Handy–Bessis bounds for the potential 0.5/r + r² (three dimensions, ℓ = 3)

A particle in three dimensions has H = p² + V(r), with V = 0.5/r + r² and ħ = 2m = 1. Its angular momentum is ℓ = 3. Bound the lowest level of this sector, E₀.

Bounds, including derived ones, are rounded outwards (lower ones down, upper ones up). Widths and widening factors come from the printed numbers.

The reduced radial function u obeys −u″ + Uu = Eu, with U = 12r⁻² + 0.5r⁻¹ + r², and vanishes at the origin like r⁴. The lowest state has no node, so μₜ = ∫rᵗ Gu dr, with G = r⁴, are the moments of a positive measure. For a test function Gh, (H − E)Gh = GR with
  R = −h″ − 8r⁻¹h′ + (r² + 0.5r⁻¹ − E)h.
At E = E₀, ∫GRu dr = 0. Taking h = rᵗ gives
  μₜ₊₂ − Eμₜ + 0.5μₜ₋₁ − t(t + 7)μₜ₋₂ = 0
With μ₀ = 1, in terms of E, μ₁ and μ₋₁,
  μ₂ = E − 0.5μ₋₁
  μ₃ = −0.5 + Eμ₁ + 8μ₋₁
  μ₄ = 18 + E² − 0.5μ₁ − 0.5Eμ₋₁
  μ₅ = −E + 30μ₁ + E²μ₁ + 0.25μ₋₁ + 8Eμ₋₁

Their Hankel matrix must be positive, also when weighted by r⁻¹. For instance,
  μ₂ − μ₁² = E − 0.5μ₋₁ − μ₁² ≥ 0
  μ₁μ₃ − μ₂² = −E² − 0.5μ₁ + Eμ₋₁ + Eμ₁² + 8μ₁μ₋₁ − 0.25μ₋₁² ≥ 0
Where that fails, some h has R > 0, which the integral above forbids at E₀. At E = 8.8,
  h = r⁴ − 15r³ + 85.4r² − 218.7r + 213.1
  h′ = 4r³ − 45r² + 170.8r − 218.7
  h″ = 12r² − 90r + 170.8
  R = r⁶ − 15r⁵ + 76.6r⁴ − 86.2r³ − 589.92r² + 2417.26r − 3521.83 + 1856.15r⁻¹
R is positive for r > 0, with minimum 0.59 at r ≈ 3.01. As h > 0 too, the local energy E + R/h exceeds E, and E₀ > 8.8 (Barta).
At E = 9.7,
  h = r⁶ − 19r⁵ + 144r⁴ − 540r³ + 978r² − 588r − 236.7
  h′ = 6r⁵ − 95r⁴ + 576r³ − 1620r² + 1956r − 588
  h″ = 30r⁴ − 380r³ + 1728r² − 3240r + 1956
  R = r⁸ − 19r⁷ + 134.3r⁶ − 355.2r⁵ − 506.3r⁴ + 5862r³ − 16329.3r² + 22392.6r − 15602.01 + 4585.65r⁻¹
R is positive for r > 0, with minimum 0.32 at r ≈ 3.44. Here h changes sign at r ≈ 3.25. Kept only where h < 0, so that hR < 0, the test function is a trial state of energy below E, so E₀ < 9.7.
The table has the best bounds found as more moments are used, each with an exactly checked h. Diagonalization guides the search for E. The interval's width is relative to the first excitation energy in this sector, E₁ − E₀ ≈ 3.99.

moments up to | matrix size | E₀ | width | seconds
r² | 2 | ≥ 1.1 | — | 0.02
r⁴ | 3 | ≥ 7.1 | — | 0.02
r⁶ | 4 | [8.93, 15.0] | 1.5 | 0.04
r⁸ | 5 | [8.97, 9.58] | 0.15 | 0.03
r¹⁰ | 6 | [9.16, 9.292] | 0.033 | 0.03
r¹² | 7 | [9.251, 9.281] | 0.0075 | 0.04
r¹⁴ | 8 | [9.2535, 9.2598] | 0.0016 | 0.04
r¹⁶ | 9 | [9.2562, 9.25712] | 2.3×10⁻⁴ | 0.05
r²⁰ | 11 | [9.256852, 9.256891] | 9.8×10⁻⁶ | 0.08
r²⁴ | 13 | [9.25687355, 9.2568747] | 2.9×10⁻⁷ | 0.1

With moments up to r¹⁰: leaving out the matrix weighted by r⁻¹ widens the interval to [5.7, 18.4], by a factor of 96. Any positive factor may multiply both the measure and the test function, which changes the recursion. With moments up to r¹⁰, and factors scaled to the diagonalized state's size:

factor | E₀ | width
exp(−r) | [9.240, 9.280] | 0.010
exp(−2r) | [9.250, 9.270] | 0.0050
exp(−6r) | [9.243, 9.48] | 0.059
exp(−0.2r²) | [9.2563, 9.2604] | 0.0010
exp(−0.5r²) | [9.25687370, 9.25687372] | 5.0×10⁻⁹
exp(−r²) | ≤ 9.307 | —

With the factor exp(−0.5r²),
  R = −h″ + (2r − 8r⁻¹)h′ + (9 + 0.5r⁻¹ − E)h
  [(2t + 9) − E]μₜ + 0.5μₜ₋₁ − t(t + 7)μₜ₋₂ = 0
At E = 9.255,
  h = r⁴ + 300r³ − 3000r² + 21000r + 360000
  h′ = 4r³ + 900r² − 6000r + 21000
  h″ = 12r² + 1800r − 6000
  R = 7.745r⁴ + 1724r³ − 11129r² + 26145r − 27300 + 12000r⁻¹
R is positive for r > 0, with minimum 350 at r ≈ 2.18. Also h > 0, so E₀ > 9.255.
At E = 9.2586,
  h = r⁴ − 20r³ + 180r² − 1200r − 19100
  h′ = 4r³ − 60r² + 360r − 1200
  h″ = 12r² − 120r + 360
  R = 7.7414r⁴ − 114.328r³ + 619.452r² − 1399.68r + 1099.26 + 50r⁻¹
R is positive for r > 0, with minimum 4.2 at r ≈ 2.28. Here h changes sign at r ≈ 17.3, so E₀ < 9.2586.

moments up to | E₀ with this factor | width | seconds
r² | [9.249, 9.263] | 0.0035 | 0.02
r⁴ | [9.25670, 9.25701] | 7.8×10⁻⁵ | 0.02
r⁶ | [9.256867, 9.2568780] | 2.8×10⁻⁶ | 0.02
r⁸ | [9.25687346, 9.25687388] | 1.1×10⁻⁷ | 0.03

Together, these bounds put E₀ in [9.25687370, 9.25687372].

Perturbation theory about the Coulomb potential −16/r, whose lowest state is r⁴ exp(−2r), multiplies that state by 1 + h₁ + h₂ + …, with
  h₁ = (99r − 15r² − 4r³)/48
  h₂ = (93735r² − 26880r³ − 4230r⁴ + 1344r⁵ + 160r⁶)/46080
Its partial sums, of the terms as rounded, compare with the best bounds on E₀ as follows.

order | energy term | sum | (sum − nearer bound)/(E₁ − E₀)
0 and 1 | 9.875 | 9.875 | 0.15
2 | −1323/512 ≈ −2.584 | 7.291 | −0.49
3 | ≈ 15.312 | 22.603 | 3.3
4 | ≈ −139.686 | −117.083 | −32

Let E* be the lowest level for ℓ = 4. With test functions r⁵ exp(−0.5r²) h,
  R = −h″ + (2r − 10r⁻¹)h′ + (11 + 0.5r⁻¹ − E)h
  [(2t + 11) − E]μₜ + 0.5μₜ₋₁ − t(t + 9)μₜ₋₂ = 0
  μ₋₁ = −22 + 2E
At E = 11.227,
  h = r⁴ + 300r³ − 3000r² + 22000r + 476000
  h′ = 4r³ + 900r² − 6000r + 22000
  h″ = 12r² + 1800r − 6000
  R = 7.773r⁴ + 1732.4r³ − 11221r² + 26706r − 31052 + 18000r⁻¹
R is positive for r > 0, with minimum 120 at r ≈ 2.38. Also h > 0, so E* > 11.227.
At E = 11.23,
  h = r⁴ − 20r³ + 200r² − 1440r − 28600
  h′ = 4r³ − 60r² + 400r − 1440
  h″ = 12r² − 120r + 400
  R = 7.77r⁴ − 114.9r³ + 692r² − 1728.8r + 1458 + 100r⁻¹
R is positive for r > 0, with minimum 5.2 at r ≈ 2.33. Here h changes sign at r ≈ 18.1, so E* < 11.23.
Moments up to r⁸ put E* in [11.22859878, 11.22859898], and E* − E₀ in [1.97172506, 1.97172528].